Closing an energy window from both sides: 5 electrons in 6 orbitals of Si₃⁻ as a straight chain with spacing 2.30 Å

Si₃⁻, as a straight chain with spacing 2.30 Å. It lies along z. We keep 5 electrons in 6 delocalized ROHF/def2-SVP orbitals of the doublet, named by their main parts, and freeze the other 38. Filled in the mean field: 1 = πx(Si1–Si2–Si3), 2 = πy(Si1–Si2–Si3). Half filled: 3 = px(Si1) − px(Si3). Empty: 4 = πy*(Si1–Si2) + πy*(Si2–Si3), 5 = πx*(Si1–Si2–Si3), 6 = πy*(Si1–Si2) − πy*(Si2–Si3).

H = Σ h_pq E_pq + ½ Σ (pq|rs)(E_pq E_rs − δ_qr E_ps), where E_pq = a_p†a_q + b_p†b_q, and a and b annihilate up and down electrons. Our bounds are for this finite model, defined by these rounded integrals, with h_pq = h_qp, (pq|rs) = (qp|rs) = (rs|pq) and all others zero. All energies are in millihartree.
h11 = −966, h22 = −994, h33 = −826, h44 = −815, h55 = −819, h66 = −790, h15 = 108, h26 = 80
(11|11) = 243, (11|22) = 232, (11|33) = 218, (11|44) = 205, (11|55) = 250, (11|66) = 225, (22|22) = 264, (22|33) = 202, (22|44) = 213, (22|55) = 241, (22|66) = 247, (33|33) = 229, (33|44) = 215, (33|55) = 221, (33|66) = 210, (44|44) = 244, (44|55) = 210, (44|66) = 230, (55|55) = 269, (55|66) = 238, (66|66) = 251
(12|12) = 10, (13|13) = 74, (14|14) = 6, (15|15) = 54, (16|16) = 6, (23|23) = 5, (24|24) = 54, (25|25) = 8, (26|26) = 50, (34|34) = 10, (35|35) = 52, (36|36) = 6, (45|45) = 5, (46|46) = 82, (56|56) = 10
(11|15) = −28, (11|26) = −23, (22|15) = −35, (22|26) = −41, (33|15) = 15, (33|26) = 8, (44|15) = 14, (44|26) = 21, (55|15) = −37, (55|26) = −30, (66|15) = −18, (66|26) = −20
(12|16) = −2, (12|25) = −4, (12|34) = 6, (12|56) = 9, (13|24) = 53, (13|35) = 57, (13|46) = 62, (14|23) = 5, (14|36) = 5, (14|45) = 5, (15|26) = 39, (16|25) = 6, (16|34) = 5, (16|56) = −1, (23|36) = 4, (23|45) = 4, (24|35) = 41, (24|46) = 63, (25|34) = 3, (25|56) = −4, (34|56) = 7, (35|46) = 54, (36|45) = 6

We want a narrow window on the energy E of the lowest doublet. Is the lower bound or the trial state more at fault? The variational 2-RDM (two-electron reduced density matrix) lower bound, or bootstrap, is a semidefinite program. Its unknowns are the one- and two-body moments (expectation values), and it minimizes ⟨H⟩ under conditions that the true state meets. The moments that it finds, the minimizer, need not be those of any state. They can be taken real, and averaged over spin rotations and the changes of orbitals' signs that leave H unchanged. For an open shell, averaging over rotations makes the program smaller but the bound weaker. We start with the sum rules ⟨N⟩ = 5, ⟨E_pq N⟩ = 5⟨E_pq⟩ and ⟨S²⟩ = ¾, and with ⟨O†O⟩ ≥ 0 for every O that removes two electrons (the P condition), adds two (Q) or moves one (G). At each step we try further conditions, going on to larger ones, up to a limit, if none gains much. We shortlist them by their results, and from that list keep the cheapest that gains at least nine tenths as much as the best. We then try some larger trial states, and take the smallest that would gain more than that condition did. As if full CI were out of reach, we allow at most 178 coefficients.

For orbital 1, say, α1 = a1†a1, β1 = b1†b1, α1′ = 1 − α1, n1 = E11, m1 = 2 − n1, q1 = n1 − 1, S1 is its spin, and z1, s1 and d1 project on zero, single and double occupation. A configuration lists the number of electrons in each orbital. The upper bound comes from a cheap configuration-interaction (CI) trial state, here CI in the configurations 221000, 112100, 121010, 210110 and 111011, at −2611.097. Its main configurations, with their weights rounded down, are 221000 91.3%, 112100 2.7%, 121010 2.2%, 111011 1.8%, 210110 1.7%. We start from the minimizer's likeliest configuration, and add others, now and later, in order of their gains in perturbation theory. Numbers are computed in floating point unless they are called proved. Proved bounds are rounded outwards. Unproved energies and gains can be off by 1 in their last digit, as we round them so that they add up. Working uses the printed numbers, an expectation value given without working uses the unrounded moments, and a 0 may be a small number rounded.

Step 1. P, Q and G give −2659.223, which leaves a gap of 48.126. We show a few of the moments, rounded, in units of 10⁻⁴. We mostly pick ones that differ a lot from the trial state's, or that a test below depends on.
moment | meaning | trial state | minimizer
n4 | electrons in orbital 4 | 452 | 5643
q3 | excess electrons in orbital 3 | 95 | −3357
m1n5 | holes in πx(Si1–Si2–Si3) times electrons in πx*(Si1–Si2–Si3) | 416 | 1813
m2n4 | holes in πy(Si1–Si2–Si3) times electrons in orbital 4 | 452 | 3152
m2n6 | holes in πy(Si1–Si2–Si3) times electrons in orbital 6 | 189 | 1817
E62 | an electron from πy(Si1–Si2–Si3) to orbital 6 | −32 | 1517
E31² | a pair from πx(Si1–Si2–Si3) to orbital 3 | 0 | −2487
Against the trial state, the minimizer changes the terms of H that move no electrons by +62.42. Among the others, it saves most on moving an electron from πy(Si1–Si2–Si3) to orbital 6 (−31.96), then a pair from πx(Si1–Si2–Si3) to orbital 3 (−18.40), then two electrons from πx(Si1–Si2–Si3) and orbital 4 to orbitals 3 and 6 (−18.17).

Erdahl's T1 condition is ⟨O†O + OO†⟩ ≥ 0 for any sum O of products of three annihilators. The three-body terms cancel. T2 is like T1, but for products of a creator followed by two annihilators. The negative eigenvalues of the whole T1 matrix, over spin orbitals, add up to −11126 in those units, with most weight on products of the orbitals 246 (14%), 135 (11%), 133 (8%) and 244 (7%). Those of T2 add up to −26104, led by 3†26 (5%), 1†24 (4%), 2†13 (4%) and 2†24 (4%).

To find the numbered tests, we scan thousands of simple inequalities at the minimizer, and pick a few that it breaks, favouring short ones with a large estimated gain.

(1) X = m1 − q3 − n5, or 3 less the electrons in πx(Si1–Si2–Si3), orbital 3 and πx*(Si1–Si2–Si3), takes integer values, so X² ≥ X.
⟨X⟩ = ⟨m1 − q3 − n5⟩ = 2233 − (−3357) − 976 = 4614
⟨X²⟩ = ⟨1 + m1 + n5 + 2 z1 − s3 + 2 d5 − 2 m1q3 − 2 m1n5 + 2 q3n5⟩ = 10000 + 2233 + 976 + 2(702) − 6277 + 2(261) − 2(1134) − 2(1813) + 2(−182) = 2600
⟨½X(X − 1)⟩ = ½(2600) − ½(4614) = −1007, which is impossible. The trial state gives 0.

(2) This tests the spins and occupations of orbitals 2, 4 and 6 with the T1 operators u = a2a4b6, v = a2b4a6 and w = b2a4a6, writing (u,v) for ⟨u†v + vu†⟩.
(u,u) = ⟨α2α4β6 + α2′α4′β6′⟩ = ⟨α2′ − α2′α4 − α2′β6 + α4β6⟩ = 1038 − 989 − 385 + 250 = −86, which is already impossible
(v,v) = ⟨α2β4α6 + α2′β4′α6′⟩ = ⟨α2′ − α2′β4 − α2′α6 + β4α6⟩ = 1038 − 587 − 524 + 250 = 177
(w,w) = ⟨β2α4α6 + β2′α4′α6′⟩ = ⟨β2′ − β2′α4 − β2′α6 + α4α6⟩ = 1038 − 587 − 385 + 133 = 199
(u,v) = ⟨−a4†b6†b4a6⟩ = −117
(u,w) = ⟨−a2†b6†b2a6⟩ = −139
(v,w) = ⟨−a2†b4†b2a4⟩ = −402
For O = u + v + w, (O,O) = −86 + 177 + 199 + 2(−117) + 2(−139) + 2(−402) = −1026, which is impossible. The trial state gives 33.

T2′ extends T2 by letting each of its two squares add its own single annihilators, on any of the same orbitals, to O. Braces limit O to some orbitals. Three sets in braces give the orbitals for each of O's three factors. We can ask that a few orbitals have a positive reduced density matrix, with only the electron numbers and spins that the other orbitals can complete. Its higher moments are new unknowns, shared with any other condition on those orbitals.
A condition's cost is its number of Lagrange multipliers: one for an equation or inequality, and r(r + 1)/2 for each spin block with r rows, which makes 2034 for P, Q and G. Its least eigenvalue is that of its matrix at the current minimizer, in the moments' units, with a row for each distinct product of operators. Its gain is the rise in the bound when we add it and solve again. A density matrix has a row for each allowed state. Higher moments are chosen to make the least eigenvalue as large as possible, even where kept conditions share them.
To search for good orbitals for a type of condition, we estimate the gains of many choices, solve with up to three of the most promising, and list the best. Other candidates may just take the orbitals of a numbered test. In all we solve with 9 conditions, and list 5.
condition | cost | least eigenvalue | gain
(1) for every choice of orbitals | 20 | – | 1.888
T1 on {2,4,6} | 37 | −432 | 2.636
T2′ on {5}†{3}{1,5} | 58 | −120 | 0.303
density matrix of {2,4,6} | 104 | −30 | 3.967
density matrix of {1,3,5} | 104 | −31 | 4.044
We keep the density matrix of {1,3,5}, and the gap falls to 44.082.

We can also lower the upper bound. The trial state has 12 coefficients, one for each spin-adapted configuration, and we try some with more.
trial state | coefficients | fall in energy
the same CI with 021020 and 201200 added | 14 | 11.258
the same CI with 021020, 201200, 201002, 101210, 102101, 211001, 110120 and 201020 added | 24 | 23.118
CISD (up to two electrons moved from 221000) | 87 | 16.851
CISDT (up to three electrons moved from 221000) | 172 | 23.882
We move to the same CI with 021020 and 201200 added, at −2622.355, and the gap falls to 32.824.

Step 2.
moment | meaning | trial state | minimizer
n4 | electrons in orbital 4 | 556 | 4948
s3 | orbital 3 singly occupied | 9736 | 6358
z2 | πy(Si1–Si2–Si3) empty | 146 | 619
n4n6 | electrons in orbital 4 times electrons in orbital 6 | 0 | 1218
E62 | an electron from πy(Si1–Si2–Si3) to orbital 6 | −18 | 1511

The negative eigenvalues of T1 add up to −8420, led by 246 (10%), 126 (9%), 245 (9%) and 134 (7%). Those of T2 add up to −25364, led by 4†26 (7%), 2†24 (6%), 2†23 (4%) and 2†12 (3%).

(3) The spin of orbital 4 can couple to πy(Si1–Si2–Si3) only while that holds one electron, and S2·S4 is −¾ in a singlet and ¼ in a triplet. So S2·S4 ≥ −¾ s2.
⟨¾ s2 + S2·S4⟩ = ¾(762) + (−826) = −254.5, which is impossible. The trial state gives 130. Mixing in 254.5/384.5 ≈ 66% of the trial state would repair it, so alone it can close at most that much of the gap.

(4) An orbital that is empty or doubly occupied acts as a spin ½ (Anderson's pseudospin), which adding a pair flips. W = ¼[(n4 − 1)(n6 − 1) + (E46² + E64²)] is a product of the pseudospins of orbitals 4 and 6. It is ¼ or −¾ if neither is singly occupied, and otherwise 0. So W ≤ ¼(1 − s4).
⟨¼(1 − s4) − W⟩ = ⟨¼ n6 + ½ d4 − ¼ n4n6 − ½ E64²⟩ = ¼(1112) + ½(210) − ¼(1218) − ½(463) = −153, which is impossible. The trial state gives 107.

Doublet or quartet limits O to that spin.
We solve with 17 conditions, and list 9. From a long list like this one we also drop some at random, but never the best of all.
condition | cost | least eigenvalue | gain
(3) alone | 1 | – | 0.117
density matrix of {4,6} | 15 | −77 | 0.100
(3) for every choice of orbitals | 30 | – | 0.117
(4) for every choice of orbitals | 30 | – | 0.100
quartet T2 on {2,4,6} | 45 | −290 | 1.145
density matrix of {2,4,6} | 104 | −27 | 1.847
quartet T2 on {1,2,4,6} | 300 | −306 | 1.313
T1 on {1,2,3,4,6} | 875 | −462 | 2.638
T1 on {2,6}{2,4,5}{1,3,4,5,6} | 925 | −269 | 3.325
We keep T1 on {2,6}{2,4,5}{1,3,4,5,6}, and the gap falls to 29.499.

trial state | coefficients | fall in energy
the same CI with 101210 and 211001 added | 18 | 7.957
the same CI with 101210, 211001, 201002 and 102101 added | 21 | 11.363
CI with at most one singly occupied orbital | 60 | −31.114
CISD (up to two electrons moved from 221000) | 87 | 5.593
We move to the same CI with 101210 and 211001 added, at −2630.312, and the gap falls to 21.542.

Step 3.
moment | meaning | trial state | minimizer
d6 | orbital 6 doubly occupied | 0 | 250
n4 | electrons in orbital 4 | 1254 | 4330
q3 | excess electrons in orbital 3 | 78 | −2115
E62 | an electron from πy(Si1–Si2–Si3) to orbital 6 | 1744 | 1411
E21E43 | electrons from πx(Si1–Si2–Si3) to πy(Si1–Si2–Si3) and from orbital 3 to orbital 4 | 0 | −1034
Against the trial state, the minimizer changes the terms of H that move no electrons by +30.05. Among the others, it saves most on moving an electron from πy(Si1–Si2–Si3) to orbital 6 (−21.43), then two electrons from πx(Si1–Si2–Si3) and orbital 4 to orbitals 3 and 6 (−15.72), then a pair from πy(Si1–Si2–Si3) to orbital 6 (−12.44).

The negative eigenvalues of T1 add up to −4737, led by 135 (10%), 246 (10%), 125 (9%) and 134 (9%). Those of T2 add up to −14995, led by 3†25 (4%), 4†15 (4%), 2†24 (4%) and 5†25 (4%).

(5) This tests the amplitude for moving two electrons from πx(Si1–Si2–Si3) and orbital 3 to πy(Si1–Si2–Si3) and orbital 4 with the T1 operators u = a2a4b4, v = a1b3a4 and w = a2a3b3.
(u,u) = ⟨α2α4β4 + α2′α4′β4′⟩ = ⟨α2′ − α2′α4 − α2′β4 + α4β4⟩ = 1151 − 842 − 546 + 420 = 183
(v,v) = ⟨α1β3α4 + α1′β3′α4′⟩ = ⟨α1′ − α1′β3 − α1′α4 + β3α4⟩ = 1010 − 496 − 403 + 422 = 533
(w,w) = ⟨α2α3β3 + α2′α3′β3′⟩ = ⟨α2′ − α2′α3 − α2′β3 + α3β3⟩ = 1151 − 535 − 479 + 302 = 439
(u,v) = ⟨−a2†b4†b3a1⟩ = 366
(u,w) = ⟨a4†b4†b3a3⟩ = −142
(v,w) = ⟨−a1†a4†a3a2⟩ = 315
For O = 4u − 3v + 2w, (O,O) = 16(183) + 9(533) + 4(439) − 24(366) + 16(−142) − 12(315) = −5355, which is impossible. The trial state gives 5647.

(6) This tests the amplitude for moving an electron from πy(Si1–Si2–Si3) to orbital 6 with the T2 operators u = b6†a2a6, v = b4†a4a6 and w = b5†a2a5.
(u,u) = ⟨α2α6β6′ + α2′α6′β6⟩ = ⟨α6 − α2′α6 + α2′β6 − α6β6⟩ = 464 − 453 + 303 − 250 = 64
(v,v) = ⟨α4β4′α6 + α4′β4α6′⟩ = ⟨β4 − α4β4 + α4α6 − β4α6⟩ = 2165 − 420 + 145 − 186 = 1704
(w,w) = ⟨α2α5β5′ + α2′α5′β5⟩ = ⟨α5 − α2′α5 + α2′β5 − α5β5⟩ = 588 − 191 + 297 − 286 = 408
(u,v) = ⟨−a4†b6†b4a2⟩ = 447
(u,w) = ⟨−a5†b6†b5a6⟩ = −87
(v,w) = 0
For O = 4u − v + w, (O,O) = 16(64) + 1704 + 408 − 8(447) + 8(−87) − 2(0) = −1136, which is impossible. The trial state gives 644. So alone it can close at most 1136/1780 ≈ 64% of the gap.

We solve with 15 conditions, and list 9.
condition | cost | least eigenvalue | gain
(6) alone | 1 | – | 0.111
(5) with any coefficients | 6 | −189 | 0.219
T1 on {1,2}{3,4}{3,4} | 39 | −331 | 0.550
T2 on {4,5,6}†{2,4}{5,6} | 378 | −65 | 0.113
T1 on {1,2,3,4,6} | 875 | −383 | 0.855
quartet T2 on {2,3,4,5,6} | 1275 | −153 | 1.421
quartet T2 on {1,3,4,5,6}†{2,4,5,6}{3,4,5,6} | 1275 | −157 | 1.288
all of T1 | 2695 | −411 | 2.459
quartet T2 on {2,3,4,5,6}†{1,3,4,5,6}{2,3,4,5,6} | 2850 | −229 | 2.497
We keep all of T1, and the gap falls to 19.083.

trial state | coefficients | fall in energy
the same CI with 201002 and 102101 added | 21 | 3.406
the same CI with 201002, 102101, 110120 and 001220 added | 24 | 4.176
multireference CISD (up to two electrons moved from 221000 or 121010) | 142 | 2.691
multireference CISD (up to two electrons moved from 221000, 121010 or 201200) | 170 | 5.028
We move to the same CI with 201002 and 102101 added, at −2633.718, and the gap falls to 15.677.

Step 4.
moment | meaning | trial state | minimizer
d6 | orbital 6 doubly occupied | 55 | 244
n4 | electrons in orbital 4 | 1174 | 4399
q3 | excess electrons in orbital 3 | 231 | −2170
E62 | an electron from πy(Si1–Si2–Si3) to orbital 6 | 1384 | 1408
E42E64 | electrons from πy(Si1–Si2–Si3) to orbital 4 and from orbital 4 to orbital 6 | −101 | −1451

The whole T1 matrix has hardly any negative part. The negative eigenvalues of T2 add up to −8365, led by 6†26 (7%), 6†46 (6%), 6†16 (6%) and 6†36 (5%).

(7) This tests the amplitude for moving an electron from πy(Si1–Si2–Si3) to orbital 6 with the T2 operators u = b6†a2a6, v = b4†a4a6 and w = b4†a2a4.
(u,u) = ⟨α2α6β6′ + α2′α6′β6⟩ = ⟨α6 − α2′α6 + α2′β6 − α6β6⟩ = 455 − 453 + 293 − 244 = 51
(v,v) = ⟨α4β4′α6 + α4′β4α6′⟩ = ⟨β4 − α4β4 + α4α6 − β4α6⟩ = 2200 − 443 + 175 − 207 = 1725
(w,w) = ⟨α2α4β4′ + α2′α4′β4⟩ = ⟨α4 − α2′α4 + α2′β4 − α4β4⟩ = 2200 − 853 + 571 − 443 = 1475
(u,v) = ⟨−a4†b6†b4a2⟩ = 459
(u,w) = ⟨−a4†b6†b4a6⟩ = −31
(v,w) = ⟨−a6†a2α4 + a6†a2β4⟩ = −266 + (−193) = −459
For O = 10u − 3v − w, (O,O) = 100(51) + 9(1725) + 1475 − 60(459) − 20(−31) + 6(−459) = −7574, which is impossible. The trial state gives 2872.

We solve with 7 conditions, and list 6.
condition | cost | least eigenvalue | gain
T2 on {4,6}†{2,4}{4,6} | 126 | −71 | 0.188
T2 on {2,4,6} | 423 | −85 | 0.247
density matrix of {1,2,5,6} | 846 | −3.6 | 2.324
density matrices of {1,2,5,6} and {2,4,5,6} | 1692 | −3.7 | 3.171
quartet T2 on {2,3,4,5,6}†{1,3,4,5,6}{2,3,4,5,6} | 2850 | −145 | 1.510
quartet T2 | 4095 | −161 | 2.128
We keep the density matrices of {1,2,5,6} and {2,4,5,6}, and the gap falls to 12.506.

trial state | coefficients | fall in energy
the same CI with 001022, 110120, 200111 and 001220 added | 27 | 1.355
the same CI with 001022, 110120, 200111, 001220, 002111, 101012, 120101 and 201020 added | 34 | 1.766
multireference CISD (up to two electrons moved from 221000, 121010 or 112100) | 168 | 1.219
CISDT (up to three electrons moved from 221000) | 172 | 1.261
The condition gained more, so the trial state stays.

We stop here, at our limit of four steps.

These four additions cost 5416. Leaving out each addition in turn would lose 0.222, 0.000, 2.391 and 3.171. So T1 on {2,6}{2,4,5}{1,3,4,5,6} could now be dropped. For comparison, with the last trial state, P, Q and G would leave 16.867 with all of T1 at a cost of 2695, or 8.419 with all of T2′ at a cost of 30201.

For the member of the multiplet with Sz = S, which S₊ annihilates, instead of the average over rotations, P, Q and G alone would cost 5772 and leave an energy gap of 18.321.

For the conditions that we kept, the Lagrange multipliers write H as a constant plus terms with nonnegative expectation values (a sum-of-squares certificate, too long to print). Rounding them and the trial state, checking in exact arithmetic and rounding the result outwards proves −2646.225 ≤ E ≤ −2633.717.
Evaluating the certificate in the trial state shows where the remaining gap is, rounded so as to add up: 1.234 in P, 5.502 in G, 0.460 in the density matrix of {1,3,5}, 0.024 in T1 on {2,6}{2,4,5}{1,3,4,5,6}, 2.398 in all of T1 and 2.888 in the density matrices of {1,2,5,6} and {2,4,5,6}. The other condition has under 0.001. Full CI, which is affordable here, gives −2635.919, so 2.201 of the gap is the trial state's own error.